²⁴Ne in Elliott's model with Majorana exchange, spin–orbit coupling and pairing: Casimir bounds

²⁴Ne is modelled as two protons and six neutrons in the sd shell, a finite basis of six oscillator orbitals, outside ¹⁶O. In MeV,
H = −0.02 Q·Q − M − 0.5 Σl·s − 0.2 P,
where Q = Σ √(16π/5) r²Y₂ is Elliott's quadrupole operator within the shell (oscillator length 1), M sums the exchange of positions over all pairs, Σl·s is the spin–orbit coupling, and P is isovector pairing, which has the eigenvalue 6 on one fully coherent L = S = 0 pair. Bound the ground-state energy E.

Bounds are rounded outwards (lower ones down, upper ones up). Gaps come from the printed numbers.

E is at least the sum of the terms' separate minima, which group theory bounds. Q·Q = 4C − 3L(L + 1) ≤ 4C, with the SU(3) Casimir C = λ² + μ² + λμ + 3λ + 3μ. The orbital symmetry is a Young diagram of 8 boxes, with at most four columns (for the four spin–isospin states), the first two holding at least 6. Its greatest C comes from giving its rows to orbitals (n_z, n_x, n_y) in an extreme order, with λ = Σ(n_z − n_x) and μ = Σ(n_x − n_y). For [4 2 2],
4·(2,0,0) + 2·(1,1,0) + 2·(1,0,1) = (12, 2, 2), so (λ, μ) = (10, 0) and C = 130.
Another order gives 4·(2,0,0) + 2·(1,1,0) + 2·(0,2,0) = (10, 6, 0), so (λ, μ) = (4, 6) and C = 106.
M is fixed by the diagram, as pairs in a row minus pairs in a column: 8 − 6 = 2.
The best eight of the eleven diagrams are:
diagram | quanta | (λ, μ) | C | M | −0.08 C − M
[4 2 2] | (12, 2, 2) | (10, 0) | 130 | 2 | −12.4
[4 2 1 1] | 4·(2,0,0) + 2·(1,1,0) + (1,0,1) + (0,2,0) = (11, 4, 1) | (7, 3) | 109 | 0 | −8.72
[3 3 2] | 3·(2,0,0) + 3·(1,1,0) + 2·(1,0,1) = (11, 3, 2) | (8, 1) | 100 | 0 | −8
[3 3 1 1] | 3·(2,0,0) + 3·(1,1,0) + (1,0,1) + (0,2,0) = (10, 5, 1) | (5, 4) | 88 | −2 | −5.04
[4 1 1 1 1] | 4·(2,0,0) + (1,1,0) + (1,0,1) + (0,2,0) + (0,1,1) = (10, 4, 2) | (6, 2) | 76 | −4 | −2.08
[3 2 2 1] | 3·(2,0,0) + 2·(1,1,0) + 2·(1,0,1) + (0,2,0) = (10, 4, 2) | (6, 2) | 76 | −4 | −2.08
[3 2 1 1 1] | 3·(2,0,0) + 2·(1,1,0) + (1,0,1) + (0,2,0) + (0,1,1) = (9, 5, 2) | (4, 3) | 58 | −7 | 2.36
[2 2 2 2] | 2·(2,0,0) + 2·(1,1,0) + 2·(1,0,1) + 2·(0,2,0) = (8, 6, 2) | (2, 4) | 46 | −8 | 4.32

Next, l·s is 1 in d5/2, 0 in s1/2 and −3/2 in d3/2. Filling in that order with protons and with neutrons, Σl·s ≤ [2·1] + [6·1] = 8. The SO(5) quasi-spin Casimir gives P = (8 − v)(22 − v)/8 + [t(t + 1) − T(T + 1)]/2, when v nucleons of isospin t are unpaired. For T ≥ 2, its greatest values are 19 at (v, t, T) = (0, 0, 2), 13 at (2, 1, 2), 12 at (0, 0, 4), 10 at (2, 1, 3) and 9 at (2, 0, 3). Together, E ≥ −12.4 − 0.5·8 − 0.2·19 = −20.2 MeV.

The density-matrix conditions DQG (⟨O†O⟩ ≥ 0 for O quadratic in the nucleon operators) and T1, T2 (⟨O†O + OO†⟩ ≥ 0 for cubic O), averaged over isospin with ⟨T²⟩ ≥ 6, treat the terms together. The caps Q·Q ≤ 520, M ≤ 2, Σl·s ≤ 8 and P ≤ 19 can be added to them. Gaps to the best upper bound are shares of the quadrupole energy's cap, 10.4 MeV, and the relaxations' means are uncertified.
method | bound | gap | ⟨Q·Q⟩ | ⟨M⟩ | ⟨Σl·s⟩ | ⟨P⟩ | time
separate minima | ≥ −20.20 | 56% | – | – | – | – | –
DQG | ≥ −21.61 | 69% | 631.93 | 4.74 | 1.08 | 18.44 | 80 ms
DQG, caps | ≥ −17.93 | 34% | 520.00 | 2.00 | 4.55 | 16.27 | 80 ms
DQG, T1, T2 | ≥ −16.81 | 23% | 518.88 | 3.45 | 1.13 | 12.07 | 0.7 s
DQG, T1, T2, caps | ≥ −15.75 | 13% | 482.03 | 2.00 | 2.91 | 13.26 | 0.6 s
Hartree–Fock | ≤ −12.49 | – | 454.38 | 1.87 | 1.07 | 5.00 | 0.1 s
diagonalization | ≤ −14.39 | – | 481.33 | 1.85 | 1.32 | 11.29 | 0.3 s

The DQG optimum exceeds Q·Q's cap by 111.93 and M's cap by 2.74. Adding one cap alone raises its bound to −19.85 for Q·Q and −18.30 for M, and the others change nothing to these digits. With T1 and T2, the optimum exceeds M's cap by 1.45. Bounding only the mean of T² admits states of lower isospin, for which these caps needn't hold. In the best trial state, the terms fall short of their caps by 0.02·(520 − 481.33) ≈ 0.77 MeV (Q·Q), 1·(2 − 1.85) ≈ 0.15 MeV (M), 0.5·(8 − 1.32) ≈ 3.34 MeV (Σl·s) and 0.2·(19 − 11.29) ≈ 1.54 MeV (P). In all, −15.75 ≤ E ≤ −14.39 MeV, with the lower bound from the row for DQG, T1, T2 and caps, whose own certificate isn't printed. Since no other term can pass its cap, the ground state has ⟨Q·Q⟩ ≥ (14.39 − 1·2 − 0.5·8 − 0.2·19)/0.02 ≥ 229.